Density-matrix conditions for a seven-site cluster with 15 bonds in the Hubbard model

The seven sites have one orbital each, and the 15 bonds are 1–2–3–4–5–6, 1–4, 1–6, 1–7, 2–4, 2–5, 2–7, 3–6, 3–7, 4–6 and 5–7. The Hamiltonian is H = −t Σ hᵢⱼ + U Σ nᵢ↑nᵢ↓, where hᵢⱼ = Σσ (c†ᵢσ cⱼσ + h.c.) hops along a bond. Here t = −1 and U = 2, so energies are in units of |t|.

We bound E₀, the lowest energy of this finite lattice model with five electrons and any spin, by minimizing ⟨H⟩ under conditions that every two-electron density matrix obeys. The dual solutions are verified in interval arithmetic.

Bounds are rounded outwards (lower ones down, upper ones up). Gaps, gains and their percentages come from the printed numbers, and those marked ≤ are rounded up.

The one-electron levels are −2.837, −1.618, −0.489, 0 (twice), 0.618 and 4.326, so five free electrons leave an open shell, with one in the orbital at −0.489. The best determinant found gives E₀ ≤ −7.463 and a Lanczos vector of spin 1/2 over 735 determinants gives E₀ ≤ −7.681, a correlation energy of 0.218.

Averaged over spin rotations and the 12 permutations of the sites that preserve H, the one- and two-electron density matrices have 140 distinct entries, which fix ⟨H⟩ and are tied by ⟨Σnᵢ⟩ = 5 and ⟨c†c(Σnᵢ − 5)⟩ = 0. Condition D asks for ⟨A†A⟩ ≥ 0 for every combination A of products cc, which gives blocks of 28 singlet and 21 triplet pairs. Alone, it lets all 10 electron pairs take the ground state of two electrons with the one-body terms divided by 4. That energy is at least −1.2745 for a singlet and −1.1138 for a triplet, so E₀ ≥ 10×(−1.2745) = −12.7450. This puts 4.68 electrons in one orbital.

Q does the same for c†c†, and G for c†c less a constant, with 49 charge and 49 spin operators. T1 and T2 ask for ⟨A†A + AA†⟩ ≥ 0 with A made of ccc or of c†cc, in which three-electron terms cancel; T2 has 343 spin-½ and 147 spin-3/2 operators. Symmetry splits the blocks further.

conditions | largest block | seconds | E₀ ≥ | gap/correlation energy
DQ | 14 | 0.08 | −8.244 | 258%
DG | 21 | 0.1 | −7.876 | 89%
DQG | 21 | 0.1 | −7.848 | 77%
DQG + T1 | 40 | 0.3 | −7.799 | 54%
DQG + T2 terms within a bond | 37 | 0.2 | −7.848 | 77%
DQG + T2 terms on any two sites | 55 | 0.4 | −7.841 | 73%
DQG + T1 + T2 | 124 | 1.6 | −7.737 | 26%
DQG at Sᶻ = ½, without the spin average | 41 | 0.6 | −7.759 | 36%

The optima found violate the missing conditions by these lowest eigenvalues, for A with a unit vector of coefficients over distinct products of spin orbitals.

optimum | Q (singlet, triplet) | G (charge, spin) | T1 (spin ½, 3/2) | T2 (spin ½, 3/2)
D | −1.4, −1.4 | −0.56, −7.0 | −1.4, −1.4 | −7.0, −7.0
DQ | imposed | −0.11, −0.17 | −0.066, −0.040 | −0.21, −0.19
DG | −0.042, −0.016 | imposed | −0.045, −0.029 | −0.058, −0.035
DQG | imposed | imposed | −0.017, −0.013 | −0.031, −0.019
DQG + T1 | imposed | imposed | imposed | −0.016, −0.0099

A most violated T2 operator at the DQG optimum has 0.5%, 66.9% and 32.6% of its weight on one, two and three sites. Of the 0.111 that T1 and T2 gain together, T1 alone brings 44% and T2 within bonds 0%. Taking one block out of DQG lowers its unrounded bound by 0.303 for D's singlets, 0.142 for G's spin block, 0.050 for G's charge block, 0.022 for Q's singlets and 0.021 for D's triplets, and by under 0.001 for Q's triplets. Some of the uncertified optimal moments compare with the symmetry-averaged trial state's as follows.

moment | DQ | DQG | all five | trial state
⟨n₁⟩ | 0.606 | 0.585 | 0.572 | 0.428
⟨n₂⟩ | 0.866 | 0.892 | 0.903 | 1.018
⟨n₆⟩ | 0.725 | 0.731 | 0.740 | 0.841
⟨n₁↑n₁↓⟩ | 0.007 | 0.023 | 0.033 | 0.026
⟨n₂↑n₂↓⟩ | 0.071 | 0.125 | 0.140 | 0.205
⟨n₆↑n₆↓⟩ | 0.031 | 0.065 | 0.079 | 0.120
⟨h₁₂⟩ | −0.442 | −0.453 | −0.463 | −0.514
⟨h₁₆⟩ | −0.615 | −0.607 | −0.604 | −0.556
⟨h₂₄⟩ | −0.858 | −0.824 | −0.812 | −0.624
⟨h₂₇⟩ | −0.747 | −0.785 | −0.799 | −1.049
⟨S₁·S₂⟩ | −0.027 | −0.033 | −0.025 | −0.027
⟨S₁·S₆⟩ | −0.070 | −0.053 | −0.049 | −0.033
⟨S₂·S₄⟩ | −0.183 | −0.100 | −0.094 | −0.004
⟨S₂·S₇⟩ | −0.080 | −0.056 | −0.064 | −0.124
natural occupation 2 | 1.919 | 1.910 | 1.912 | 1.962
natural occupation 3 | 0.441 | 0.531 | 0.566 | 0.999
natural occupation 4 | 0.311 | 0.281 | 0.258 | 0.038

As the electron number N varies, the first three rungs give these lower bounds.

N | best determinant | trial spin | E₀ ≤ | DQ | DG | DQG | last gap/correlation energy
2 | −5.34699 | 0 | −5.42084 | −5.42086 | −5.42086 | −5.42086 | ≤0.03%
3 | −6.802 | 1/2 | −6.903 | −7.001 | −6.918 | −6.915 | 12%
4 | −7.660 | 0 | −7.945 | −8.179 | −7.972 | −7.967 | 7.7%
5 | −7.463 | 1/2 | −7.681 | −8.244 | −7.876 | −7.848 | 77%
6 | −7.125 | 0 | −7.387 | −8.031 | −7.665 | −7.621 | 89%
7 | −6.683 | 3/2 | −6.878 | −7.534 | −7.247 | −7.158 | 144%